H₅⁴⁺ as a trigonal bipyramid: a two-sided bound from Temple's inequality, with the next level bounded by Sturmians

An electron moves around these fixed nuclei, with positions (x, y, z) in bohr:
  1: charge 1 at (0.92, 0, 0)
  2: charge 1 at (−0.46, 0.8, 0)
  3: charge 1 at (−0.46, −0.8, 0)
  4: charge 1 at (0, 0, 1.31)
  5: charge 1 at (0, 0, −1.31)
E is the ground-state energy. In atomic units, without the constant repulsion between the nuclei, H = −∇²/2 + V, where V is the sum over the nuclei of −(charge)/(distance from the nucleus). Write Δ for ∇².
A variational calculation with many Gaussians gives E ≈ −3.3866 (computed). It guides the search, but the proof does not rely on it. The task is to bound E from both sides, without a basis set. Proved bounds are rounded outwards at each step, and the window comes from the printed bounds.

Let E₁ be the next level among states that are even in y and z, as the lowest one is. On these states (H − E)(H − E₁) ≥ 0, as no level lies between. For a trial state with mean ⟨H⟩ < E₁ and variance σ² = ⟨H²⟩ − ⟨H⟩², that gives
  ⟨H⟩ − σ²/(E₁ − ⟨H⟩) ≤ E ≤ ⟨H⟩ (Temple's inequality).
E₁ may be replaced by a proved lower bound that is still above ⟨H⟩, but not by a variational estimate, which is too high. So first bound E₁ from below.

Let T = (k² − ∇²)/2. By the Birman–Schwinger principle, H has as many levels below −k²/2 as −kT⁻¹V has eigenvalues above k. For one nucleus of charge Z, that operator's eigenvalues are Z/n, and its eigenfunctions are the Sturmians of shell n, which are hydrogen-like orbitals that all have the exponent k. Keep the shells n ≤ N on each nucleus, and raise its other eigenvalues to Z/(N + 1). In the inner product ⟨f|T|g⟩, that gives
  −kT⁻¹V ≤ C + F,
where the number C is the sum of Z/(N + 1) over the nuclei, and F is the sum of Z(1/n − 1/(N + 1)) times the projection on each shell that is kept. F has finite rank, so its eigenvalues are those of a small matrix of the Sturmians' overlaps. These are polynomials times exponentials, such as (1 + kR) exp(−kR) for two 1s Sturmians a distance R apart. If C plus F's second largest eigenvalue on these states is at most k, then E₁ ≥ −k²/2. Each step tries one more shell on each group of nuclei, up to N = 3, and keeps the best if it gains enough. Here are the smallest such k, rounded up, as shells are added, where N is listed for the groups of nuclei {1, 2, 3} and {4, 5}:
  N | size of the matrix | C | k | F's two largest eigenvalues | −k²/2, rounded down
  1, 1 | 3 | 2.500 | 2.98 | 0.590, 0.475 | −4.45
  2, 1 | 8 | 2.000 | 2.64 | 0.889, 0.636 | −3.49 (kept)
  1, 2 | 6 | 2.167 | 2.72 | 0.749, 0.553 | −3.70
  3, 1 | 18 | 1.750 | 2.52 | 1.147, 0.767 | −3.18
  2, 2 | 11 | 1.667 | 2.32 | 1.170, 0.647 | −2.70 (kept)
  3, 2 | 21 | 1.417 | 2.23 | 1.456, 0.810 | −2.49
  2, 3 | 17 | 1.500 | 2.22 | 1.371, 0.719 | −2.47 (kept)
  3, 3 | 27 | 1.250 | 2.16 | 1.648, 0.905 | −2.34 (kept)
At k = 2.16, the condition was verified in interval arithmetic, which proves E₁ ≥ −2.34.

Terms that are alike share a coefficient, and are written as sums:
  Σ is over all the nuclei
  Σ_A is over nuclei 1, 2 and 3
  Σ_B is over nuclei 4 and 5
  Σ_K is over the pairs (1, 2), (1, 3) and (2, 3), 1.6 apart
  Σ_L is over the pairs (1, 4), (1, 5), (2, 4), (2, 5), (3, 4) and (3, 5), 1.6 apart
  Σ_T is over the triple (1, 2, 3)
  Σ_U is over the triples (1, 2, 4), (1, 2, 5), (1, 3, 4), (1, 3, 5), (2, 3, 4) and (2, 3, 5)
Inside a sum, a, b and d are the electron's distances from the first, second and third nucleus. So |∇a| = 1 and Δa = 2/a, and c = ∇a·∇b is the cosine of the angle between the directions to the two nuclei. Also r² = x² + y² + z².

Now take ψ = P, with P a combination of Slater-like functions, so that Hψ = VP − ΔP/2. The variance is the mean square of Hψ/ψ − ⟨H⟩, the deviation of the local energy. The tables of regions show where that is large, but do not steer the search. Each round scans a fixed list of functions, with exponents and constants sized from the variational calculation, skipping any that are nearly combinations of those in use. Of the candidates that do not raise ⟨H⟩ too far, it keeps the one that gives the least σ². The others shown are sampled afterwards, favouring a low σ² or ⟨H⟩ but leaving out near-ties with the one kept. These rounds are only computed, and the last state is then treated rigorously.

Using the computed E, draw an exponent at random near 0.9√(−2E), and round it. Start with equal orbitals on all the nuclei, P = Σ(exp(−2.3a)).
Then ⟨H⟩ ≈ −3.06 and σ² ≈ 4.7. Temple's correction is about 4.7/0.72 ≈ 6.5.

Round 1. The variance comes from these regions:
  region | probability | share of σ² | mean deviation there
  within 0.5 of nucleus 1, 2 or 3 | 20% | 49% | 1.5
  within 0.5 of nucleus 4 or 5 | 12% | 37% | 2.0
  elsewhere | 68% | 14% | −0.8
Some of the candidates have these Laplacians:
  f = Σ_L((a + b) exp(−1.15a − 1.15b)), Δf = Σ_L((2/a − 2.3(a + b)/a + 2/b − 2.3(a + b)/b − 4.6(1 + c) + 2.645(1 + c)(a + b)) exp(−1.15a − 1.15b)).
  f = Σ_L(a² exp(−2.3b)), Δf = Σ_L((6 − 4.6a²/b + 5.29a² − 9.2ac) exp(−2.3b)).
  f = Σ_L((b² − a²) exp(−6b)), Δf = Σ_L((12a²/b − 36b − 36a² + 24ac + 36b²) exp(−6b)).
  f = exp(−2.3√(3 + r²)), Δf = (5.29r²/(3 + r²) + 2.3r²/((3 + r²)√(3 + r²)) − 6.9/√(3 + r²)) exp(−2.3√(3 + r²)).
  f = Σ_K(ab exp(−1.15a − 1.15b)), Δf = Σ_K((2a/b + 2b/a − 2.3a(2 + c) − 2.3b(2 + c) + 2c + 2.645ab(1 + c)) exp(−1.15a − 1.15b)).
With the coefficients that minimize σ² for each of the 86 candidates, the results include:
  function | its coefficient | ⟨H⟩ | σ²
  Σ_U(exp(−0.77a − 0.77b − 0.77d)) | 8.5 | −3.3808 | 0.0228
  Σ_L((a + b) exp(−1.15a − 1.15b)) | 2.0 | −3.3009 | 0.173
  Σ_L(a² exp(−2.3b)) | no gain (meaning under about 1%)
  Σ_L((b² − a²) exp(−6b)) | 0.042 | −3.1181 | 3.36
  exp(−2.3√(3 + r²)) | 100 | −3.3722 | 0.0687
  Σ_K(ab exp(−1.15a − 1.15b)) | 2.1 | −3.2174 | 0.438
Keep Σ_U(exp(−0.77a − 0.77b − 0.77d)). Rounded, P = Σ(exp(−2.3a)) + 8 Σ_U(exp(−0.77a − 0.77b − 0.77d)).
Then ⟨H⟩ ≈ −3.381 and σ² ≈ 0.023. Temple's correction is about 0.023/1.0 ≈ 0.023.

Round 2. The variance comes from these regions:
  region | probability | share of σ² | mean deviation there
  within 0.5 of nucleus 1, 2 or 3 | 15% | 18% | −0.10
  within 0.5 of nucleus 4 or 5 | 6% | 34% | 0.22
  elsewhere | 79% | 48% | within ±0.005
Some of the candidates have these Laplacians:
  f = Σ_A(a exp(−2.3a)), Δf = Σ_A((2/a − 9.2 + 5.29a) exp(−2.3a)).
  f = Σ_K(exp(−0.46a − 1.84b) + exp(−1.84a − 0.46b)), Δf = Σ_K((−0.92/a − 3.68/b + 0.2116(17 + 8c)) exp(−0.46a − 1.84b) + (−3.68/a − 0.92/b + 0.2116(17 + 8c)) exp(−1.84a − 0.46b)).
  f = Σ_K((a + b) exp(−1.15a − 1.15b)), Δf = Σ_K((2/a − 2.3(a + b)/a + 2/b − 2.3(a + b)/b − 4.6(1 + c) + 2.645(1 + c)(a + b)) exp(−1.15a − 1.15b)).
  f = Σ_L(exp(−3a − 3b)), Δf = Σ_L((−6/a − 6/b + 18 + 18c) exp(−3a − 3b)).
  f = Σ_K((a² − b²) exp(−4a) + (b² − a²) exp(−4b)), Δf = Σ_K((−24a + 8b²/a + 16a² − 16b² + 16bc) exp(−4a) + (8a²/b − 24b − 16a² + 16ac + 16b²) exp(−4b)).
With the coefficients that minimize σ² for each of the 85 candidates, the results include:
  function | its coefficient | ⟨H⟩ | σ²
  Σ_A(a exp(−2.3a)) | 0.39 | −3.3830 | 0.0194
  Σ_K(exp(−0.46a − 1.84b) + exp(−1.84a − 0.46b)) | 0.74 | −3.3829 | 0.0152
  Σ_K((a + b) exp(−1.15a − 1.15b)) | 1.3 | −3.3853 | 0.00710
  Σ_L(exp(−3a − 3b)) | −10 | −3.3836 | 0.0114
  Σ_K((a² − b²) exp(−4a) + (b² − a²) exp(−4b)) | −0.017 | −3.3809 | 0.0220
Keep Σ_K((a + b) exp(−1.15a − 1.15b)). Rounded, P = Σ(exp(−2.3a)) + 6 Σ_U(exp(−0.77a − 0.77b − 0.77d)) + 1.3 Σ_K((a + b) exp(−1.15a − 1.15b)).
Then ⟨H⟩ ≈ −3.3853 and σ² ≈ 0.0072. Temple's correction is about 0.0072/1.0 ≈ 0.0072.

Round 3. The variance comes from these regions:
  region | probability | share of σ² | mean deviation there
  within 0.5 of nucleus 1, 2 or 3 | 15% | 35% | −0.12
  within 0.5 of nucleus 4 or 5 | 5% | 29% | 0.03
  in between | 80% | 32% | 0.02
  over 2 from every nucleus | under 0.5% | 4% | 0.26
Some of the candidates have these Laplacians:
  f = Σ_A(exp(−4a)), Δf = Σ_A((16 − 8/a) exp(−4a)).
  f = r² exp(−2.3√(3 + r²)), Δf = (6 + 5.29r⁴/(3 + r²) + 2.3r⁴/((3 + r²)√(3 + r²)) − 16.1r²/√(3 + r²)) exp(−2.3√(3 + r²)).
  f = Σ_A(a² exp(−2.3a)), Δf = Σ_A((6 − 13.8a + 5.29a²) exp(−2.3a)).
With the coefficients that minimize σ² for each of the 83 candidates, the results include:
  function | its coefficient | ⟨H⟩ | σ²
  Σ_T(abd exp(−0.77a − 0.77b − 0.77d)) | −0.95 | −3.38598 | 0.00374
  Σ_A(exp(−4a)) | 0.085 | −3.38535 | 0.00635
  Σ_K(ab exp(−1.15a − 1.15b)) | −0.88 | −3.38597 | 0.00286
  r² exp(−2.3√(3 + r²)) | −4.5 | −3.38602 | 0.00562
  Σ_A(a² exp(−2.3a)) | −0.61 | −3.38625 | 0.00303
Keep Σ_K(ab exp(−1.15a − 1.15b)). Rounded, P = Σ(exp(−2.3a)) + 6.3 Σ_U(exp(−0.77a − 0.77b − 0.77d)) + 2.4 Σ_K((a + b) exp(−1.15a − 1.15b)) − 0.9 Σ_K(ab exp(−1.15a − 1.15b)).
Then ⟨H⟩ ≈ −3.3860 and σ² ≈ 0.0029. Temple's correction is about 0.0029/1.0 ≈ 0.0029.

Round 4. The variance comes from these regions:
  region | probability | share of σ² | mean deviation there
  within 0.5 of nucleus 1, 2 or 3 | 16% | 12% | −0.019
  within 0.5 of nucleus 4 or 5 | 5% | 36% | −0.09
  elsewhere | 79% | 52% | 0.009
Some of the candidates have these Laplacians:
  f = Σ_K(exp(−1.15a − 1.15b)), Δf = Σ_K((−2.3/a − 2.3/b + 2.645(1 + c)) exp(−1.15a − 1.15b)).
  f = Σ_L(b² exp(−2.3a)), Δf = Σ_L((6 − 4.6b²/a + 5.29b² − 9.2bc) exp(−2.3a)).
  f = Σ_B(a exp(−2.3a)), Δf = Σ_B((2/a − 9.2 + 5.29a) exp(−2.3a)).
  f = Σ_L(ab exp(−2a − 2b)), Δf = Σ_L((2a/b + 2b/a − 8a − 8b + 2c + 8ab − 4ac − 4bc + 8abc) exp(−2a − 2b)).
  f = Σ_A(a³ exp(−2.3a)), Δf = Σ_A((12a − 18.4a² + 5.29a³) exp(−2.3a)).
With the coefficients that minimize σ² for each of the 82 candidates, the results include:
  function | its coefficient | ⟨H⟩ | σ²
  Σ_K(exp(−1.15a − 1.15b)) | −0.28 | −3.38600 | 0.00283
  Σ_L(b² exp(−2.3a)) | no gain
  Σ_B(a exp(−2.3a)) | 0.27 | −3.38631 | 0.00186
  Σ_L((a + b) exp(−1.15a − 1.15b)) | 0.56 | −3.38639 | 0.00136
  Σ_L(ab exp(−2a − 2b)) | 2.1 | −3.38642 | 0.00141
  Σ_A(a³ exp(−2.3a)) | −0.034 | −3.38598 | 0.00283
Keep Σ_L((a + b) exp(−1.15a − 1.15b)). Rounded, P = Σ(exp(−2.3a)) + 6.6 Σ_U(exp(−0.77a − 0.77b − 0.77d)) + 2.3 Σ_K((a + b) exp(−1.15a − 1.15b)) − 1.5 Σ_K(ab exp(−1.15a − 1.15b)) + 0.56 Σ_L((a + b) exp(−1.15a − 1.15b)).
Then ⟨H⟩ ≈ −3.3864 and σ² ≈ 0.0014. Temple's correction is about 0.0014/1.0 ≈ 0.0014.
One more round finds a smaller σ², but it is below the search's preset floor on σ², so that state is not kept, and the search stops.

For the last state kept, integration with interval arithmetic on boxes, with separate bounds at the nuclei and far away, gives −3.38651 ≤ ⟨H⟩ ≤ −3.38628 and σ² ≤ 0.00138. Temple's correction is at most 0.00138/1.04 ≤ 0.00133, which proves −3.38784 ≤ E ≤ −3.38628, a window of 0.0016.